# Second-order perturbation theory made rigorous with dressed annihilators: two lone pairs of the anion N=[C-]N

The anion CH₃N₂⁻ (SMILES N=[C-]N, with its heavy atoms numbered from the left). We keep 4 electrons in 4 localized RHF/cc-pVDZ orbitals, and freeze the other 20. Filled in the mean field: 1 = sp(N1), 2 = sp(N3). Empty: 3 = outer sp(N1), 4 = outer sp(N3). Outer orbitals lie beyond the valence shells.

H = Σ h_pq E_pq + ½ Σ (pq|rs) (E_pq E_rs − δ_qr E_ps), where E_pq = a†_p↑ a_q↑ + a†_p↓ a_q↓. It is defined by these rounded integrals, in units of 10 millihartree, with h_pq = h_qp and (pq|rs) = (qp|rs) = (rs|pq). Any others are zero.
h11 = −140, h22 = −130, h33 = −13, h44 = −14, h12 = −1, h13 = 21, h14 = −2, h23 = 2, h24 = 19
(11|11) = 74, (11|22) = 20, (11|33) = 64, (11|44) = 19, (22|22) = 66, (22|33) = 19, (22|44) = 60, (33|33) = 60, (33|44) = 18, (44|44) = 57
(13|13) = 15, (24|24) = 14, (34|34) = 1
(11|13) = −19, (11|14) = 2, (11|24) = −1, (11|34) = −5, (22|13) = −1, (22|23) = −2, (22|24) = −17, (22|34) = 4, (33|13) = −15, (33|14) = 2, (33|24) = −1, (33|34) = −4, (44|13) = −1, (44|23) = −2, (44|24) = −15, (44|34) = 4
(13|14) = −2, (13|34) = 1, (23|24) = 2, (24|34) = −1

Proved bounds are rounded outwards, and the gaps between them come from the printed numbers. Means, estimates and other approximate numbers below are rounded one at a time, so a list of them can miss its exact total in the last digit, and one that shows as zero may just be small.

The aim is to bound the lowest energy E of 4 electrons from below. The plan, which follows Hastings, is to square operators that annihilate the ground state to first order in the repulsion. Write E12 for E_pq with p = 1 and q = 2, n1 = E11, T12 = E12 + E21, a1 = a_1↑ and |A|² = A†A.

## Normal order about the mean field

The mean-field determinant Φ = |2200⟩ has the energy −320, which is worked out below. Let i and j run over its filled orbitals and a and b over its empty ones, and count holes and excited electrons by x1 = 2 − n1, x2 = 2 − n2, x3 = n3 and x4 = n4. Then
H = −320 + F + V + V† + W,
where V = ½ Σ (ia|jb) E_ai E_bj excites two electrons:
V = 7.5 E31² − 2 E31E41 + 2 E32E42 + 7 E42²
W is the rest of the repulsion, written with operators X_pq (p ≤ q) that give zero on Φ: the de-excitations E_ia, the T_ij and T_ab, and δn_p, which is n_p less its value in Φ. It is Σ (pq|rs) X_pq† X_rs, with a factor ½ on each term in which neither X is a de-excitation. That leaves a one-electron operator F. It is the Fock operator, measured from Φ,
26 x1 + 24 x2 + 138 x3 + 130 x4 − T12 − 2 T34
less the self-repulsion that W gives to a single hole or excited electron, which is ½ Σ_k (ik|kj) or ½ Σ_c (ac|cb), summed over the orbitals on its own side:
F = −11 x1 − 9 x2 + 107.5 x3 + 101 x4 − T12 − 2 T34

## A trial state

H is small enough to diagonalize numerically, so we use the ground state and its energy to choose a short trial state, allowing up to seven configurations and 26 determinants in all. For an upper bound, mix these configurations, where |20↑↓⟩ means a†_1↑ a†_1↓ a†_3↑ a†_4↓ acting on the vacuum, and so on:
φ1 = |2200⟩
φ2 = |0220⟩
φ3 = |2002⟩
φ4 = |20↑↓⟩ − |20↓↑⟩
The determinant |2200⟩ has the energy −2·140 − 2·130 + 74 + 66 + 4·20 = −320. By the Slater–Condon rules, the lower triangle of ⟨φi|H + 320|φj⟩ is
φ1: 0
φ2: 15, 236
φ3: 14, 0, 219
φ4: 4, 0, −8, 514
Take ψ = 100 φ1 − 6 φ2 − 6 φ3 − φ4. Then ⟨ψ|H + 320|ψ⟩ = −18802 and ⟨ψ|ψ⟩ = 10074, so E ≤ −320 − 18802/10074 ≤ −321.86.

For comparison, second-order perturbation theory lowers the energy by Σ (ia|jb)(2 (ia|jb) − (ib|ja))/(ε_a + ε_b − ε_i − ε_j). With the diagonal of the Fock matrix as ε, and one term for each set of orbitals, that is 225/328 + 8/320 + 8/316 + 196/308 ≈ 1.37. It is an estimate, and not a bound in either direction.

## Dropping the rest of the repulsion

W gives zero on Φ, so dropping it costs nothing at first order. But it has to be nonnegative, and the factor ½, or the rounding of the integrals, can spoil that. Here |E23|² has the coefficient 0, |E24|² has 14 and each of their cross terms 2, whose square is more than the product. Add a little of some |X|², and pay for that out of F, using |E_ia|² ≤ x_i + x_a, δn_p² ≤ 2 x_p, and T_pq² ≤ 2 x_p + 2 x_q for two filled or two empty orbitals. Where W has some to spare, it can give to F instead, because an integer q has q² ≥ ±q. We tune these amounts numerically for the best bound, together with the weights of the squares in the next section.

Since the δn add up to zero, δn4 can be eliminated, and an exact Cholesky factorization of the coefficients then shows that
W + 0.6|E14|² + 0.7|E23|² + 0.3 T34² − 0.8 δn2² − 0.4 δn3² ≥ 0.
The terms after W are at most 0.6 x1 − 0.1 x2 + 0.9 x3 + 1.2 x4, which comes out of F.

## Dressing the annihilators

To first order the ground state is (1 − ½ Σ t_iajb E_ai E_bj) Φ, for some amplitudes t. To that order it is annihilated by a_a + θ_a and by a_i† + θ_i, where
θ_a = Σ t_iajb a_i E_bj (summed over i, j, b) and θ_i = −Σ t_iajb a_a† E_bj (summed over a, j, b).
Square each of these with a weight w_p, and add its partner w_p |θ_p†|², and the same for spin down. The squares contain w_p x_p, which comes out of F. Their cross terms add up to exactly V + V† if
t_iajb = (ia|jb)/(w_i + w_a + w_j + w_b).
What remains is the anticommutator w_p (θ†θ + θθ†), in which the partner has cancelled the terms with six fermion operators. To bound it, expand θ = Σ c_m m, where each m is a different product of three operators that create holes or excited electrons. Each m†m + mm† is at most 1. If m and m′ have no factor in common, m† anticommutes with m′. If they share one or two factors, their cross terms are at most ½ |c c′| or |c c′| times the number of holes and excited electrons in the spin orbitals that they don't share.

The constants add up to the second-order formula with w_a in place of ε_a and −w_i in place of ε_i, so the weights should be as large as F allows. Its coefficients of x, after paying for W, are (−11.6, −8.9, 106.6, 99.8). There are as many holes as excited electrons, so a chemical potential can move any amount from one side to the other. Only the sums w_i + w_a matter, and the tightest limit is about w1 + w4 ≤ 88.2. It can be worth exceeding a limit, but then the leftover one-electron operator goes negative, and that is paid for below. To avoid that, some must also be kept back for the cross terms, and a term b T_pq between two filled or two empty orbitals needs the amounts kept back from them to have a product of about b² or more. We alternate between tuning and adjusting what is kept back for the cross terms, and stop after three adjustments. Tuning the weights numerically, together with the changes to W, gives
w1 = 42, w2 = 45, w3 = 49, w4 = 42
The second-order formula then gives 225/182 + 8/175 + 8/181 + 196/174 ≈ 2.45.
With Σ for the sum over the two spins, and rounding up,
θ1 = −(15/182) a3†E31 + (2/175) a3†E41 + (2/175) a4†E31
42 Σ (θ1†θ1 + θ1θ1†) ≤ 0.6 + 0.09 x3 + 0.09 x4
θ2 = −(2/181) a3†E42 − (2/181) a4†E32 − (14/174) a4†E42
45 Σ (θ2†θ2 + θ2θ2†) ≤ 0.61 + 0.09 x3 + 0.09 x4
θ3 = (15/182) a1E31 − (2/175) a1E41 + (2/181) a2E42
49 Σ (θ3†θ3 + θ3θ3†) ≤ 0.7 + 0.01 x1 + 0.01 x2 + 0.05 x3 + 0.05 x4
θ4 = −(2/175) a1E31 + (2/181) a2E32 + (14/174) a2E42
42 Σ (θ4†θ4 + θ4θ4†) ≤ 0.57 + 0.01 x1 + 0.01 x2 + 0.04 x3 + 0.04 x4

Subtracting all this leaves the one-electron operator
−53.62 x1 − 53.92 x2 + 57.33 x3 + 57.53 x4 − T12 − 2 T34
It is zero in Φ. Filling the lowest eigenvectors of its matrix, with their eigenvalues bounded in exact arithmetic, shows that it is never below 0. Hence
E ≥ −320 − 0.6 − 0.61 − 0.7 − 0.57 = −322.48

The lower bound is at most 0.62 below the upper bound. Evaluating each nonnegative part in ψ shows where that slack lies.

| part | slack |
| --- | --- |
| the squares of the dressed operators | 0.22 |
| their partners | 0.01 |
| the bounds on the anticommutators | 0.03 |
| the dropped W, and the bounds on the terms added to it | 0.31 |
| the leftover one-electron operator | 0.05 |

We also tried keeping parts of |E13|² and |E24|² back from W and dressing them too, but that didn't raise the bound, so we stay with the simpler proof. For such a try we roughly estimate each de-excitation's gain, and take up to four, in the order of their orbitals, from those whose estimates are over 8% of the largest.

## Result

So −322.48 ≤ E ≤ −321.86 is proved for this Hamiltonian. The window is 0.62 wide (about 6.2 millihartree), against the 1.86 by which the upper bound lies below the mean-field determinant. Diagonalizing in floating point gives E ≈ −321.92, which isn't part of the proof.

# The same method for one C–H σ bond and one C–N σ bond of adenine with its C4–H13 bond stretched to 1.40 Å

Adenine (C₅H₅N₅, SMILES Nc1ncnc2[nH]cnc12, with its heavy atoms numbered from the left), with its C4–H13 bond stretched from 1.08 to 1.40 Å. Bond lengths in Å: C4–N5 1.32. We keep 4 electrons in 4 localized RHF/6-31G orbitals, and freeze the other 66. Filled in the mean field: 1 = σ(C4–N5), 2 = σ(C4–H13). Empty: 3 = σ*(C4–H13), 4 = σ*(C4–N5).

H = Σ h_pq E_pq + ½ Σ (pq|rs) (E_pq E_rs − δ_qr E_ps), where E_pq = a†_p↑ a_q↑ + a†_p↓ a_q↓. It is defined by these rounded integrals, in units of 10 millihartree, with h_pq = h_qp and (pq|rs) = (qp|rs) = (rs|pq). Any others are zero.
h11 = −257, h22 = −195, h33 = −139, h44 = −127, h12 = −12, h13 = −2, h14 = −9, h23 = −23, h24 = −5, h34 = −6
(11|11) = 80, (11|22) = 38, (11|33) = 39, (11|44) = 72, (22|22) = 61, (22|33) = 58, (22|44) = 40, (33|33) = 60, (33|44) = 41, (44|44) = 70
(12|12) = 1, (13|13) = 2, (14|14) = 17, (23|23) = 16, (24|24) = 2, (34|34) = 2
(11|12) = 1, (11|13) = −2, (11|14) = −4, (11|23) = 11, (11|24) = 4, (11|34) = 2, (22|12) = 2, (22|13) = 3, (22|14) = 7, (22|23) = 2, (22|34) = 1, (33|12) = 1, (33|13) = 2, (33|14) = 8, (44|13) = −2, (44|14) = −3, (44|23) = 12, (44|24) = 2, (44|34) = 1
(12|13) = 1, (12|14) = 1, (12|23) = 1, (12|24) = 1, (12|34) = 1, (13|14) = 1, (13|24) = 1, (13|34) = 1, (14|23) = 4, (14|24) = −1, (14|34) = −1, (23|24) = 1, (23|34) = −1, (24|34) = 2

The aim is to bound the lowest energy E of 4 electrons from below.

## Normal order about the mean field

The mean-field determinant Φ = |2200⟩ has the energy −613, which is worked out below. Let i and j run over its filled orbitals and a and b over its empty ones, and count holes and excited electrons by x1 = 2 − n1, x2 = 2 − n2, x3 = n3 and x4 = n4. Then
H = −613 + F + V + V† + W,
where V = ½ Σ (ia|jb) E_ai E_bj excites two electrons:
V = E31² + E31E41 + E31E42 + 8.5 E41² + 4 E41E32 − E41E42 + 8 E32² + E32E42 + E42²
W is the rest of the repulsion, written with operators X_pq (p ≤ q) that give zero on Φ: the de-excitations E_ia, the T_ij and T_ab, and δn_p, which is n_p less its value in Φ. That leaves a one-electron operator F. It is the Fock operator, measured from Φ,
102 x1 + 59 x2 + 37 x3 + 78 x4 − 9 T12 + T13 + 2 T24 − 2 T34
less the self-repulsion that W gives to a single hole or excited electron, which is ½ Σ_k (ik|kj) or ½ Σ_c (ac|cb), summed over the orbitals on its own side:
F = 61.5 x1 + 28 x2 + 6 x3 + 42 x4 − 7.5 T12 + T13 + 2 T24 − 2.5 T34

## A trial state

H is small enough to diagonalize numerically, so we use the ground state and its energy to choose a short trial state, allowing up to seven configurations and 26 determinants in all. For an upper bound, mix these configurations, where |2↑0↓⟩ means a†_1↑ a†_1↓ a†_2↑ a†_4↓ acting on the vacuum, and so on:
φ1 = |2200⟩
φ2 = |2020⟩
φ3 = |0202⟩
φ4 = |↑↑↓↓⟩ − 2|↑↓↑↓⟩ + |↑↓↓↑⟩ + |↓↑↑↓⟩ − 2|↓↑↓↑⟩ + |↓↓↑↑⟩
φ5 = |2↑0↓⟩ − |2↓0↑⟩
φ6 = |0022⟩
φ7 = |↑2↓0⟩ − |↓2↑0⟩
The determinant |2200⟩ has the energy −2·257 − 2·195 + 80 + 61 + 4·38 − 2·1 = −613. By the Slater–Condon rules, the lower triangle of ⟨φi|H + 613|φj⟩ is
φ1: 0
φ2: 16, 113
φ3: 17, 0, 256
φ4: 24, 18, 18, 2364
φ5: 4, −2, −2, −12, 202
φ6: 0, 17, 16, 24, 0, 371
φ7: 2, −2, −2, −12, 2, 0, 208
Take ψ = 100 φ1 − 14 φ2 − 7 φ3 − φ4 − 2 φ5 + φ6 − φ7. Then ⟨ψ|H + 613|ψ⟩ = −37265 and ⟨ψ|ψ⟩ = 10268, so E ≤ −613 − 37265/10268 ≤ −616.62.

For comparison, second-order perturbation theory lowers the energy by Σ (ia|jb)(2 (ia|jb) − (ib|ja))/(ε_a + ε_b − ε_i − ε_j). With the diagonal of the Fock matrix as ε, and one term for each set of orbitals, that is 4/278 + 2/319 + 52/276 + 289/360 + 2/317 + 256/192 + 2/233 + 4/274 ≈ 2.37.

## Dropping the rest of the repulsion

W gives zero on Φ, so dropping it costs nothing at first order. But it has to be nonnegative, and the factor ½, or the rounding of the integrals, can spoil that. Here |E24|² has the coefficient 2, T34² has 1 and each of their cross terms 2, whose square is more than the product. Add a little of some |X|², and pay for that out of F, using |E_ia|² ≤ x_i + x_a, δn_p² ≤ 2 x_p, and T_pq² ≤ 2 x_p + 2 x_q for two filled or two empty orbitals. Where W has some to spare, it can give to F instead, because an integer q has q² ≥ ±q.

Since the δn add up to zero, δn4 can be eliminated, and an exact Cholesky factorization of the coefficients then shows that
W + 1.4 δn3² + 2.9 δn4² + 0.3 T12² + 0.9|E13|² + 2.1|E24|² + T34² − 2.9 δn1² − 2.1 δn2² ≥ 0.
The terms after W are at most −1.4 x1 + 0.6 x2 + 5.7 x3 + 9.9 x4, which comes out of F.

## Dressing the annihilators

The constants add up to the second-order formula with w_a in place of ε_a and −w_i in place of ε_i, so the weights should be as large as F allows. Its coefficients of x, after paying for W, are (62.9, 27.4, 0.3, 32.1). Only the sums w_i + w_a matter, and the tightest limit is about w2 + w3 ≤ 27.7. It can be worth exceeding a limit, but then the leftover one-electron operator goes negative, and that is paid for below. Tuning the weights numerically, together with the changes to W, gives
w1 = 30, w2 = 10, w3 = 10, w4 = 30
The second-order formula then gives 4/80 + 2/100 + 52/80 + 289/120 + 2/100 + 256/40 + 2/60 + 4/80 ≈ 9.63.
With Σ for the sum over the two spins, and rounding up,
θ1 = −(2/80) a3†E31 − (1/100) a3†E41 − (1/80) a3†E42 − (1/100) a4†E31 − (17/120) a4†E41 − (4/80) a4†E32 + (1/100) a4†E42
30 Σ (θ1†θ1 + θ1θ1†) ≤ 1.51 + 0.33 x1 + 0.41 x2 + 0.58 x3 + 0.54 x4
θ2 = −(4/80) a3†E41 − (16/40) a3†E32 − (1/60) a3†E42 − (1/80) a4†E31 + (1/100) a4†E41 − (1/60) a4†E32 − (2/80) a4†E42
10 Σ (θ2†θ2 + θ2θ2†) ≤ 3.31 + 0.27 x1 + 0.24 x2 + 0.49 x3 + 0.5 x4
θ3 = (2/80) a1E31 + (1/100) a1E41 + (1/80) a1E42 + (4/80) a2E41 + (16/40) a2E32 + (1/60) a2E42
10 Σ (θ3†θ3 + θ3θ3†) ≤ 3.31 + 0.37 x1 + 0.35 x2 + 0.29 x3 + 0.32 x4
θ4 = (1/100) a1E31 + (17/120) a1E41 + (4/80) a1E32 − (1/100) a1E42 + (1/80) a2E31 − (1/100) a2E41 + (1/60) a2E32 + (2/80) a2E42
30 Σ (θ4†θ4 + θ4θ4†) ≤ 1.53 + 0.59 x1 + 0.63 x2 + 0.45 x3 + 0.35 x4

Subtracting all this leaves the one-electron operator
31.34 x1 + 15.77 x2 − 11.51 x3 + 0.39 x4 − 7.5 T12 + T13 + 2 T24 − 2.5 T34
It is zero in Φ. Filling the lowest eigenvectors of its matrix, with their eigenvalues bounded in exact arithmetic, shows that it is never below −0.64. Hence
E ≥ −613 − 1.51 − 3.31 − 3.31 − 1.53 − 0.64 = −623.3

The lower bound is at most 6.68 below the upper bound.

| part | slack |
| --- | --- |
| the squares of the dressed operators | 3.73 |
| their partners | 0.15 |
| the bounds on the anticommutators | 0.22 |
| the dropped W, and the bounds on the terms added to it | 1.60 |
| the leftover one-electron operator | 0.98 |

We also tried keeping parts of |E14|² and |E23|² back from W and dressing them too, but that raised the bound by only about 0.57, so we stay with the simpler proof.

## Result

So −623.30 ≤ E ≤ −616.62 is proved for this Hamiltonian. The window is 6.68 wide (about 67 millihartree), against the 3.62 by which the upper bound lies below the mean-field determinant. Diagonalizing in floating point gives E ≈ −616.71, which isn't part of the proof.